Electrons at fillings 1/9, 3/10 and 4/9 of the n = 1 Landau level, in an inversion layer

Spin-polarized electrons on the infinite plane are confined to the n = 1 Landau level, with ν particles per flux quantum. Lengths are in magnetic lengths ℓ, and energies in e²/ℓ. The Coulomb law is averaged over a frozen Fang–Howard profile of density ∝ z² exp(−z/0.8). The pair potential v(r) has the transform v̂(k) = (2π/k)(8 + 7.2k + 1.92k²)/(8(1 + 0.8k)³). The level's form factor is F = 1 − (1/2)x, with x = k². We bound ε, the least interaction energy per particle less the uniform mean field, in this projected model.

Bounds are rounded outwards: lower ones and their terms down, and upper ones (the trial states' energies) up. Gaps and percentages come from the printed numbers.

The guiding centres Rⱼ have a structure factor s = ⟨|Σⱼ exp(ik·Rⱼ)|²⟩/N ≥ 0, averaged over angles and without the mean density's peak. Write x = k² and [f] = ∫s f exp(−x/2) dx. A particle has on average aₘ = 2ν − 2(−1)ᵐ + [Lₘ] ≥ 0 partners of relative angular momentum m, with Laguerre's Lₘ(x). The statistics make aₘ = 0 for even m. With U = (1 − (1/2)x)² v̂/(4π), ε = ε₀ + [U]/2, where ε₀ = −½∫U exp(−x/2) dx = −0.24003, rounded down. Since s ≥ 0, any W ≤ U has [W] ≤ [U]. A certificate is a W whose moment the constraints bound from below. Interval arithmetic proves each inequality for all x > 0.

Those are the pair constraints. For three-fermion operators O, ⟨O†O + OO†⟩ ≥ 0 gives matrix conditions on the same unknowns. T2 is for a pair with odd m and a hole with angular momentum j about it, up to some m + j. Its diagonal is aₘ/4 + [ψ] ≥ 1, where ψ = 2(i!/(i + l)!) xˡ Lᵢ⁽ˡ⁾(x)² exp(−x/2), i = min(m, j) and l = |m − j|. T1 is for three particles, up to some total angular momentum, and starts with 3a₁ + a₃ ≥ 16 − 16/(3ν).

ν = 1/9.
W = 0.1192L₀ + 0.0708L₁ + 0.0647L₂ + 0.0353L₃ + 0.0188L₄ + 0.0099L₅ + 0.0043L₆ + 0.0017L₇ = 0.3247 − 0.4685x + 0.4826x²/2 − 0.355x³/6 + 0.1923x⁴/24 − 0.0714x⁵/120 + 0.0162x⁶/720 − 0.0017x⁷/5040 ≤ U

x | 0.5 | 1 | 2 | 3.9 | 7 | 9.5 | 15
U | 0.1820 | 0.0459 | 0 | 0.0494 | 0.1975 | 0.3318 | 0.6407
W | 0.1439 | 0.0458 | −0.0099 | 0.0494 | 0.1819 | 0.3297 | 0.3648

So [W] = 0.1786 − 0.6494ν + 0.0708a₁ + 0.0353a₃ + 0.0099a₅ + 0.0017a₇, and ε ≥ −0.24003 + 0.05322 = −0.18681.

ν = 3/10. Use T2 for m = 1 and j = 2, with ψ = x(2 − x)² exp(−x/2). The optimum with pair constraints alone violates it, with a₁/4 + [ψ] = 0.909.
W = 0.0157L₀ + 0.0029L₁ + 0.0124L₂ + 0.0015L₃ + 0.0116ψ = 0.0325 − 0.0322x + 0.0169x²/2 − 0.0015x³/6 + 0.0116ψ ≤ U

x | 0.5 | 1 | 1.9 | 4 | 7.2 | 12.6
U | 0.1820 | 0.0459 | 0.0003 | 0.0535 | 0.2079 | 0.5045
W | 0.0286 | 0.0155 | 0.0002 | 0.0480 | 0.2071 | 0.4984

So [W] = 0.059 − 0.065ν + 0.0015a₃ + 0.0116(a₁/4 + [ψ] − 1), and ε ≥ −0.24003 + 0.01975 = −0.22028.

ν = 4/9. Use T2 for m = 1 and j = 2, with ψ = x(2 − x)² exp(−x/2). The optimum with pair constraints alone violates it, with a₁/4 + [ψ] = 0.691.
W = 0.021L₀ + 0.00805L₁ + 0.0135L₂ + 0.0016L₃ + 0.0142ψ = 0.04415 − 0.03985x + 0.0183x²/2 − 0.0016x³/6 + 0.0142ψ ≤ U

x | 0.5 | 1 | 1.7 | 4 | 7.2 | 10 | 13.6
U | 0.1820 | 0.0459 | 0.0026 | 0.0535 | 0.2079 | 0.3593 | 0.5611
W | 0.0389 | 0.0218 | 0.0025 | 0.0448 | 0.2076 | 0.3552 | 0.5527

So [W] ≥ 0.03065 + 0.0001a₃ + 0.0142(a₁/4 + [ψ] − 1) + 0.0015(3a₁ + a₃ − 4), and ε ≥ −0.24003 + 0.01532 = −0.22471.

Upper bounds come from Hartree–Fock states. Uniform occupation gives νε₀, and each density wave adds its direct energy less its exchange.

State | ν = 1/9 | ν = 3/10 | ν = 4/9
uniform occupation | −0.0266 | −0.0720 | −0.1066
stripes | −0.1484 (period 6.9) | −0.1891 (period 5.3) | −0.2028 (period 5.2)
triangular Wigner crystal | −0.1762 | −0.2019 | −0.2050
triangular crystal of 2-particle bubbles | −0.1162 | −0.1956 | −0.2082
triangular crystal of 3-particle bubbles | – | −0.1740 | −0.2030

Optimized lower bounds follow, first from the pair constraints up to a given m, and last with one group of them left out.

Constraints | ν = 1/9 | ν = 3/10 | ν = 4/9 | Time
s ≥ 0 alone | −0.2401 | −0.2401 | −0.2401 | –
m ≤ 1 | −0.2401 | −0.2401 | −0.2401 | 0.04 s
m ≤ 3 | −0.2064 | −0.2213 | −0.2267 | 0.07 s
m ≤ 5 | −0.1929 | −0.2208 | −0.2266 | 0.1 s
m ≤ 7 | −0.1866 | −0.2205 | −0.2265 | 0.09 s
m ≤ 11 | −0.1823 | −0.2204 | −0.2265 | 0.1 s
m ≤ 15 | −0.1817 | −0.2202 | −0.2264 | 0.2 s
m ≤ 19 | −0.1817 | −0.2202 | −0.2264 | 0.1 s
pairs and T1 to 15 | −0.1817 | −0.2202 | −0.2238 | 0.3 s
pairs and T2 to 4 | −0.1817 | −0.2200 | −0.2246 | 0.2 s
pairs and T2 to 10 | −0.1817 | −0.2174 | −0.2221 | 0.3 s
pairs and T1 to 15 and T2 to 16 | −0.1817 | −0.2153 | −0.2204 | 1.6 s
m ≤ 19 without the statistics' zeros | −0.1817 | −0.2205 | −0.2266 | –
m ≤ 19 without aₘ ≥ 0 | −0.2197 | −0.2240 | −0.2273 | –

With gaps relative to the best trial state's gain over uniform occupation:
At ν = 1/9, −0.1817 ≤ ε ≤ −0.1762 (3.7%); T1 and T2 add nothing visible to the pair constraints.
At ν = 3/10, −0.2153 ≤ ε ≤ −0.2019 (10%); T1 and T2 close 27% of the gap that pairs leave.
At ν = 4/9, −0.2204 ≤ ε ≤ −0.2082 (12%); T1 and T2 close 33% of the gap that pairs leave.

The first amplitudes at the relaxations' optima are uncertified, and 0 means under 0.0005.

m | 1 | 3 | 5 | 7
pseudopotential Vₘ | 0.329 | 0.261 | 0.210 | 0.180
ν = 1/9: aₘ with pair constraints | 0 | 0 | 0 | 0
with T1 and T2 | 0 | 0 | 0 | 0
in the best trial state | 0 | 0.0007 | 0.01 | 0.06
ν = 3/10: aₘ with pair constraints | 0 | 0 | 3.73 | 2.56
with T1 and T2 | 0.36 | 0.02 | 2.66 | 1.28
in the best trial state | 0.17 | 1.05 | 1.92 | 1.68
ν = 4/9: aₘ with pair constraints | 1.01 | 0 | 5.15 | 1.78
with T1 and T2 | 1.10 | 0.88 | 2.89 | 1.73
in the best trial state | 1.26 | 1.22 | 1.97 | 2.29